Weighted clusters for a compass-type model on the triangle-decorated tungsten carbide net, K = (1, 1, 1)

Spins 1/2 with Pauli matrices σ = (X, Y, Z) sit on the infinite tungsten carbide net with an extra site joined to both ends of every bond. Its 3D cell has eight sites (A, B, C1 to C6), and B(−1,0,0) is B shifted by (−1,0,0) cells. Each cell's 18 bonds form three symmetry classes:
class 1, K₁ = 1: x-bonds A–B, A–B(−1,0,0), A–B(0,1,0); y-bonds A–B(0,0,1), A–B(−1,0,1), A–B(0,1,1) (original bonds, making a connected net)
class 2, K₂ = 1: x-bonds A–C2, A–C3(−1,0,1), A–C4(0,1,1); y-bonds A–C1, A–C5(−1,0,0), A–C6(0,1,0) (making six-arm stars)
class 3, K₃ = 1: x-bonds B–C1, B–C5, B–C6; y-bonds B–C2(0,0,−1), B–C3, B–C4 (making six-arm stars)
H = Σ K σᵞᵢσᵞⱼ counts each bond once. Here γ is the bond's own axis. Bound the ground-state energy per site, e.

Bounds are rounded outwards (lower ones down, upper ones up). Gaps and percentages come from the printed numbers.

Let k₁, k₂, k₃ be the means of ⟨σᵞσᵞ⟩ over each class. Then e = 0.75 k₁ + 0.75 k₂ + 0.75 k₃. A symmetry that permutes the bonds' axes permutes X, Y and Z with them, by a rotation that includes time reversal if the permutation is odd. A site's half of its bonds splits by axis into anticommuting sums, with norms (3, 3) at A, (3, 3) at B and (0.5, 0.5) at C1. Their squares add, so e ≥ −(1/8)√(3² + 3²) − (1/8)√(3² + 3²) − (3/4)√(0.5² + 0.5²) ≥ −1.5910.

Any state bounds e from above. These repeat a unit along the given cell vectors, perhaps with commuting or disjoint gates on top, so that interval arithmetic can evaluate them on the infinite lattice.
optimized unit | repeated by | e ≤
eight unentangled spins | (1,0,0) (0,1,0) (0,0,1) | −1.125 + 10⁻⁶
eight spins with 18 commuting gates exp(−iθSᶻSᶻ), one a bond, in local axes | (1,0,0) (0,1,0) (0,0,1) | −1.1934
one 16-site cluster | (1,1,−1) (1,0,0) (0,1,1) | −1.1732
one 16-site cluster joined by three 4-site gates | (1,0,0) (0,1,0) (0,0,2) | −1.1931

For Anderson's cluster bound, spread one cell's total couplings, 6 for k₁, 6 for k₂ and 6 for k₃, over the matching terms in a cluster, to make an operator W. Averaged over its symmetry copies, ⟨W⟩ = 8e in the ground state, so e ≥ λ/8 for its lowest eigenvalue λ. The weights can be tuned, and other terms added with weights that cancel over equivalent places, since neither changes that average. These are six of 50 clusters tried with tuned weights, each the best trade-off of bound and simplicity in its size range, except V, picked as a weaker contrast:
I, A with four of its twelve neighbours: A, C1, B, C2, B(0,0,1)
II, C1 with its two neighbours and four further sites: C1, A, B, C2(0,0,−1), A(0,0,−1), C2, B(0,0,1)
III, a class-1 square with five of its 35 neighbours: A, B, A(0,0,−1), B(−1,0,0), B(0,1,0), C1, C2(0,0,−1), C3(−1,0,0), C5(−1,0,0)
IV, a class-1 square with seven of its 35 neighbours: A, B, A(0,0,−1), B(−1,0,0), B(0,1,0), C4(0,1,0), C6(0,1,0), C1, C2(0,0,−1), C3(−1,0,0), C5(−1,0,0)
V, a class-1 square with seven of its 35 neighbours: A, B, A(1,0,0), B(0,0,1), A(0,−1,0), C6, C4(0,0,1), C1, C2, C5, C3(0,0,1)
VI, a class-1 square with nine of its 35 neighbours: A, B, A(0,0,−1), B(−1,0,0), B(0,1,0), C4(0,1,0), C6(0,1,0), B(0,1,1), B(0,1,−1), C1, C2(0,0,−1), C3(−1,0,0), C5(−1,0,0)

The table has certified lower bounds on e, with the number of free weights in brackets. The gap is from a row's best bound to the best trial state's energy, relative to that energy's magnitude, 1.1934.
cluster | sites | bonds by class | equal weights | tuned weights | added pair terms | added four-site terms | gap | seconds
I | 5 | 2+2+2 | −1.4987 | none free | none free | none free | 26% | <0.1
II | 7 | 3+3+3 | −1.4620 | −1.4149 (6) | −1.3762 (28) | −1.3744 (128) | 15% | 2
III | 9 | 6+4+4 | −1.3451 | −1.3433 (1) | −1.3406 (8) | not run | 12% | 0.2
IV | 11 | 6+6+6 | −1.3193 | none free | none free | not run | 11% | 0.3
V | 11 | 6+6+6 | −1.4987 | none free | none free | not run | 26% | 0.3
VI | 13 | 8+6+6 | −1.3403 | −1.3092 (4) | −1.3092 (33) | not run | 9.7% | 15
On VI, tuned weights close 21% of the gap from −1.3403 and added pair terms none. The 9 sites of III beat the 11 of V by 0.1581.

Number the sites of VI from 1 to 13. Each row's terms share its weight evenly.
for | terms | equal weight | mean in a ground state of that W | tuned weight
k₁ | 1–2, 1–4, 2–3, 3–4 | 3 | −0.408 | 3.7
k₁ | 1–5, 3–5 | 1.5 | −0.408 | 1.9
k₁ | 1–8, 3–9 | 1.5 | −0.803 | 0.4
k₂ | 1–7, 3–6 | 2 | −0.688 | 2
k₂ | 1–10, 1–13, 3–11, 3–12 | 4 | −0.688 | 4
k₃ | 2–10, 2–11, 4–12, 4–13 | 4 | −0.592 | 4
k₃ | 5–6, 5–7 | 2 | −0.592 | 2
Equal weights let k₁ be −0.803 on 1–8 but −0.408 on the equivalent 1–5. Tuning gives these two terms the weights 0.20 and 0.95, and both means become −0.518 in a mixture of the tuned W's lowest states. With these rounded weights, interval Cholesky factorization proves W ≥ −10.4733, so e ≥ −1.3092.

So −1.3092 ≤ e ≤ −1.1934, which is 0.0684 to 0.1842 below the unentangled state's −1.125.
uncertified mean | optimum of cluster VI | best trial state | difference × coefficient in e
k₁ | −0.5182 | −0.5006 | 0.0132
k₂ | −0.6089 | −0.5449 | 0.0480
k₃ | −0.6183 | −0.5458 | 0.0544
The last column adds up to 0.1156, which differs from cluster VI's gap of 0.1158 owing to rounding.

Reusing cluster IV, without added terms, at other values of K₂ gives these bounds, beside its uncertified means:
K₂ | e ≥ | k₁ | k₂ | k₃
0.25 | −1.0774 | −0.69 | −0.19 | −0.70
0.5 | −1.1320 | −0.64 | −0.38 | −0.68
0.75 | −1.2165 | −0.59 | −0.51 | −0.65
1.25 | −1.4350 | −0.50 | −0.65 | −0.60
1.5 | −1.5615 | −0.46 | −0.70 | −0.57
2 | −1.8419 | −0.38 | −0.79 | −0.49
Used as a trial state at another K₂, the original ground state has energy e + (0.75 k₂)(K₂ − 1), which can't be below that row's bound. Since e ≤ −1.1934, K₂ = 2 gives k₂ ≥ (−1.8419 + 1.1934)/0.75 ≥ −0.865 and K₂ = 0.25 gives k₂ ≤ (−1.0774 + 1.1934)/(−0.5625) ≤ −0.206.